Exactly solvable pieces for the spin-1 Heisenberg model on the J₁–J₂ diamond lattice, J = (1, −3/4)

Spins 1 sit on the infinite J₁–J₂ diamond lattice. Its 3D cell has two sites (A1, A2), and A2(1,0,0) is A2 shifted by (1,0,0) cells. Each cell's 16 bonds form two symmetry classes:
class 1, J₁ = 1: A1–A2, A1–A2(1,0,0), A1–A2(0,1,0), A1–A2(0,0,−1) (first neighbours, making a connected net)
class 2, J₂ = −3/4: A1–A1(1,0,0), A1–A1(0,1,0), A1–A1(0,0,1), A1–A1(1,−1,0), A1–A1(1,0,1), A1–A1(0,1,1), A2–A2(1,0,0), A2–A2(0,1,0), A2–A2(0,0,1), A2–A2(1,−1,0), A2–A2(1,0,1), A2–A2(0,1,1) (second neighbours, making separate nets)
H = Σ J Sᵢ·Sⱼ counts each bond once, with ħ = 1. Bound the ground-state energy per site, e.

Decimal bounds are rounded outwards (lower ones down, upper ones up). Gaps and percentages come from the printed numbers.

Let cₖ be the mean of ⟨S·S⟩ over class k. The classes have 2 and 6 bonds per site, so e = 2c₁ − (9/2)c₂. An operator inequality on a small piece, averaged over its symmetry copies, constrains c₁ and c₂ in any state. Minimizing e under such constraints gives a lower bound. A piece's sites are numbered as listed, and a sum of spins shares its letter with its quantum number.

Single bonds allow −2 ≤ c₁, c₂ ≤ 1, so e ≥ −17/2, with the optimum c = (−2, 1).

Stars.
(a) On the four-arm star {A1, A2, A2(1,0,0), A2(0,1,0), A2(0,0,−1)}, K = S₂+S₃+S₄+S₅ and T = S₁+K give S₁·K = (1/2)T(T+1) − (1/2)K(K+1) − 1, with minimum −5 at (K, T) = (4, 3) (next −4 at (3, 2), then −3 at (2, 1)). Its four bonds of class 1 give 4c₁ ≥ −5, which the last optimum's −8 violates.
By c₂ ≤ 1 and (a), e = (9/2)(−c₂) + (1/2)(4c₁) ≥ −9/2 − 5/2 = −7, now at c = (−5/4, 1).

Simplices gain nothing, as c = (−5/4, 1) still satisfies all 4 inequalities kept for these pieces, which aren't listed here.

Complete multipartite pieces gain nothing, as c = (−5/4, 1) still satisfies all 5 inequalities kept for these pieces, which aren't listed here.

Pieces with weighted inner bonds.
(b) On the bow tie {A1, A2, A2(0,0,−1), A2(1,0,0), A2(0,1,0)}, K = S₂+S₃, L = S₄+S₅, M = K+L and T = S₁+M give 2S₁·M + S₄·S₅ + S₂·S₃ = T(T+1) − M(M+1) + (1/2)L(L+1) + (1/2)K(K+1) − 6, with minimum −8 at (K, L, M, T) = (1, 1, 2, 1), (1, 2, 3, 2) and (2, 2, 4, 3) (next −7 at (0, 1, 1, 0) and (0, 2, 2, 1)), up to swapping like groups of sites. Its bonds 1–2, 1–3, 1–4, 1–5 (class 1) and 2–3, 4–5 (class 2), counted with their weights, give 8c₁ + 2c₂ ≥ −8, which the last optimum's −8 just meets.
They gain nothing, as c = (−5/4, 1) still satisfies all 156 inequalities kept for these pieces. The others aren't listed here.

Trial states give upper bounds.
Put A2 down and A1 up in every cell. Then 4 of 4 and 0 of 12 bonds are antiparallel, so c = (−1, 1) and e ≤ −13/2 = −6.5.
On each antiparallel bond, with i up and j down, now apply exp(−2iθ SˣᵢSʸⱼ), and write s = sin θ, u = cos θ. These gates commute, and a partner of spin S shortens a site's mean spin by u^(2S). Summing 2S over a site's partners gives m = 8. With g = uᵐ⁻¹, a gated bond's ⟨S·S⟩ is multiplied by gᵢgⱼ + s(gᵢ + gⱼ), and any other's by u^(2S) for each partner that its ends don't share:
  c₁ = −u¹⁴ − 2su⁷
  c₂ = u¹²
At s = 0.05, c ≈ (−1.08176, 0.98509) and e ≤ −6.5964.

Each row keeps the pieces above it, except in the last column. Gaps run from the exact fractions above to the −6.5964 of the gated state, relative to its magnitude.
pieces added | inequalities kept for these pieces (the strongest for each left side) | e ≥ | gap | e ≥ from these and single bonds
single bonds | 4 | −8.5000 | 29% | −8.5000
stars | 4 | −7.0000 | 6.1% | −7.0000
simplices | 4 | −7.0000 | 6.1% | −8.5000
complete multipartite pieces | 5 | −7.0000 | 6.1% | −8.5000
pieces with weighted inner bonds | 156 | −7.0000 | 6.1% | −7.0000
The last column also rests on:
  for pieces with weighted inner bonds, e = 5(−c₂) + (1/4)(8c₁ + 2c₂) ≥ −5 − 2 = −7
Of the inequalities kept in all rows together, 167 aren't printed above, as no bound in the table needs them.

So −7.0000 ≤ e ≤ −6.5964. The gated state leaves slack 0.0149 in c₂ ≤ 1 and 0.6730 in (a). Multiplied by 9/2 and 1/2, that is 17% and 83% of the gap of 0.4036. With e ≤ −6.5964, the inequalities above force −1.250 ≤ c₁ ≤ −1.048; c₂ ≥ 0.919. Separable pairs have c₁ ≥ −1, so there are entangled bonds in class 1.